Ground-state bootstrap of a pair of double wells

On the whole of ℝ², with ħ = 1, H = ½(p_x² + p_y²) + V and
  V = −2(x² + y²) + (x⁴ + y⁴) + 3(x² − y²)².
Bound the ground energy E₀ on both sides.

Bounds, including derived ones, are rounded outwards (lower ones down, upper ones up). Widths and growth factors come from the printed numbers, and keep two significant digits.

Expanded, V = 4x⁴ − 6x²y² + 4y⁴ − 2x² − 2y². The ground state is invariant under y → −y, x → −x and (x, y) → (y, x). The partial derivatives of V are
  V_x = 16x³ − 12xy² − 4x
  V_y = −12x²y + 16y³ − 4y
Stationarity, ⟨[H, O]⟩ = 0, gives
  O = xp_x: ⟨p_x²⟩ = 16⟨x⁴⟩ − 12⟨x²y²⟩ − 4⟨x²⟩
So E₀ = ⟨ε⟩, with ε = 12x⁴ − 18x²y² + 12y⁴ − 4x² − 4y².

Every state has ⟨O†O⟩ ≥ 0, and the ground state also has ⟨O†[H, O]⟩ ≥ 0, as O cannot lower its energy. For O = ∂_x + W, with a polynomial W, these are ⟨P⟩ ≥ 0 and ⟨N⟩ ≥ 0, where
  P = xV_x + W² − W_x, N = ½V_xx − 2WV_x + 0.5|∇W|², and likewise in the other variables.

From below:
  O = ∂_x + 0.5x: P₁ = 16x⁴ − 12x²y² − 3.75x² − 0.5
  O = ∂_y + 0.5y: P₂ = −12x²y² + 16y⁴ − 3.75y² − 0.5
  ε − 0.5P₁ − 0.5P₂ = 4x⁴ − 6x²y² + 4y⁴ − 2.125x² − 2.125y² + 0.5
This equals −1.9 + vᵀGv, where the positive pivots of G's Gaussian elimination show that it is a sum of squares:
  v = (y², x², 1), G = [4, −3, −1.0625; −3, 4, −1.0625; −1.0625, −1.0625, 2.4], pivots ≈ 4.0, 1.8, 0.14
Hence E₀ ≥ −1.9.

From above:
  O = ∂_x + 6.7x: N₃ = −214.4x⁴ + 160.8x²y² + 77.6x² − 6y² + 20.445
  O = ∂_y + 6.7y: N₄ = 160.8x²y² − 214.4y⁴ − 6x² + 77.6y² + 20.445
  −ε − 0.056N₃ − 0.056N₄ = 0.0064x⁴ − 0.0096x²y² + 0.0064y⁴ − 0.0096x² − 0.0096y² − 2.28984
This equals −2.4 + vᵀGv:
  v = (y², x², 1), G = [0.0064, −0.0048, −0.0048; −0.0048, 0.0064, −0.0048; −0.0048, −0.0048, 0.11016], pivots ≈ 0.0064, 0.0028, 0.081
Hence E₀ ≤ 2.4.

From below:
  O = ∂_x + 0.487x + 1.76x³ − 1.54xy²: P₅ = 3.0976x⁶ − 5.4208x⁴y² + 2.3716x²y⁴ + 17.71424x⁴ − 13.49996x²y² − 9.042831x² + 1.54y² − 0.487
  O = ∂_x + 0.294x + 1.83x³ − 1.38xy²: N₆ = −58.56x⁶ + 88.08x⁴y² − 33.12x²y⁴ + 20.30205x⁴ − 7.7514x²y² + 0.9522y⁴ + 27.96606x² − 6.40572y² − 1.956782
  O = ∂_y + 0.487y − 1.54x²y + 1.76y³: P₇ = 2.3716x⁴y² − 5.4208x²y⁴ + 3.0976y⁶ − 13.49996x²y² + 17.71424y⁴ + 1.54x² − 9.042831y² − 0.487
  O = ∂_y + 0.294y − 1.38x²y + 1.83y³: N₈ = −33.12x⁴y² + 88.08x²y⁴ − 58.56y⁶ + 0.9522x⁴ − 7.7514x²y² + 20.30205y⁴ − 6.40572x² + 27.96606y² − 1.956782
  ε − 0.639P₅ − 0.0339N₆ − 0.639P₇ − 0.0339N₈ = 0.0058176x⁶ + 0.0852948x⁴y² + 0.0852948x²y⁴ + 0.0058176y⁶ − 0.039918435x⁴ − 0.2215062x²y² − 0.039918435y⁴ + 0.063413483x² + 0.063413483y² + 0.7550558196
This equals 0.732 + Σ vᵀGv:
  v = (y², x², 1), G = [0.001681565, 0.0016469, −0.0055432585; 0.0016469, 0.001681565, −0.0055432585; −0.0055432585, −0.0055432585, 0.0230558196], pivots ≈ 0.0017, 6.9×10⁻⁵, 0.0046
  v = (xy², x³, x), G = [0.0538948, 0.0156474, −0.0562; 0.0156474, 0.0058176, −0.0208; −0.0562, −0.0208, 0.0745], pivots ≈ 0.054, 0.0013, 1.3×10⁻⁴
  v = (y³, x²y, y), G = [0.0058176, 0.0157, −0.0208; 0.0157, 0.054, −0.0562; −0.0208, −0.0562, 0.0745], pivots ≈ 0.0058, 0.012, 1.3×10⁻⁴
Hence E₀ ≥ 0.732.

Give weight 1 to x and y and weight 2 to each momentum. Both conditions, for all O up to a total weight, and stationarity, for products of two such O, form a semidefinite program in the moments. Its least and greatest ⟨H⟩ bound E₀, and its duals are checked exactly. The width between the bounds is relative to the zero-point energy, E₀ − min V ≈ 2.86.

constraints | free moments | lower | upper | width | seconds
⟨V⟩ with position moments only | 3 | −2.0001 | none | — | 0.02
weight 2, without ⟨O†[H, O]⟩ ≥ 0 | 3 | −1.76 | none | — | 0.03
weight 2 (8 operators) | 3 | −1.76 | 2.31 | 1.4 | 0.06
weight 3 (16 operators) | 6 | 0.788 | 1.65 | 0.30 | 0.1
weight 4 (30 operators) | 10 | 0.8572 | 1.05 | 0.067 | 0.1
weight 5 (50 operators) | 15 | 0.86180 | 0.8648 | 0.0010 | 0.2
weight 6 (80 operators) | 21 | 0.8620229 | 0.862063 | 1.4×10⁻⁵ | 0.6
weight 7 (120 operators) | 29 | 0.86202959 | 0.86202994 | 1.2×10⁻⁷ | 0.9

Trial states give E₀ ≤ 0.934 (Hartree product) and E₀ ≤ 0.86202968 (44 oscillator states a variable). The bootstrap's upper bound passes the first at weight 5.

With constraints left out at weight 5, each bound's distance from the opposite end of the best interval, [0.86202959, 0.86202968], grows by the factor in brackets:

restriction | lower | upper
momenta appear in no product | 0.76 (×440) | 2.22 (×490)
no product of two momenta | 0.8586 (×15) | 1.03 (×61)
no O above weight 2 mixes variables | 0.819 (×190) | 1.50 (×230)
⟨O†[H, O]⟩ ≥ 0 only to weight 4, stationarity kept | 0.8572 (×21) | 1.05 (×68)
⟨O†O⟩ only to weight 4 | 0.86139 (×2.8) | 0.892 (×11)

The same constraints bound other means. The further columns are uncertified.

mean of | certified at weight 5 | a loose optimum at weight 2, without ⟨O†[H, O]⟩ ≥ 0 | Hartree product state
x² | [0.32076, 0.32124] | 1.056 | 0.29
x²y² | [0.13730, 0.13773] | 1.12 | 0.083
x⁴ | [0.24585, 0.24635] | 1.115 | 0.20
p_x² | [1.0024, 1.0046] | 0.24 | 1.01

The loose optimum has ⟨x⁴⟩/⟨x²⟩² = 1.00, as if |x| took a single value, while the true ratio is in [2.382, 2.395]. O = x − 0.18x³ + 0.21xy² has zero mean, ⟨O[H, O]⟩ ≤ 0.432 and ⟨O²⟩ ≥ 0.2947, so E₁ − E₀ ≤ 1.466 (diagonalization gives 1.451). The harmonic approximation min V + ½Σω, with min V ≈ −2 and ω ≈ 2.83, 7.48, gives 3.155, which is provably too high.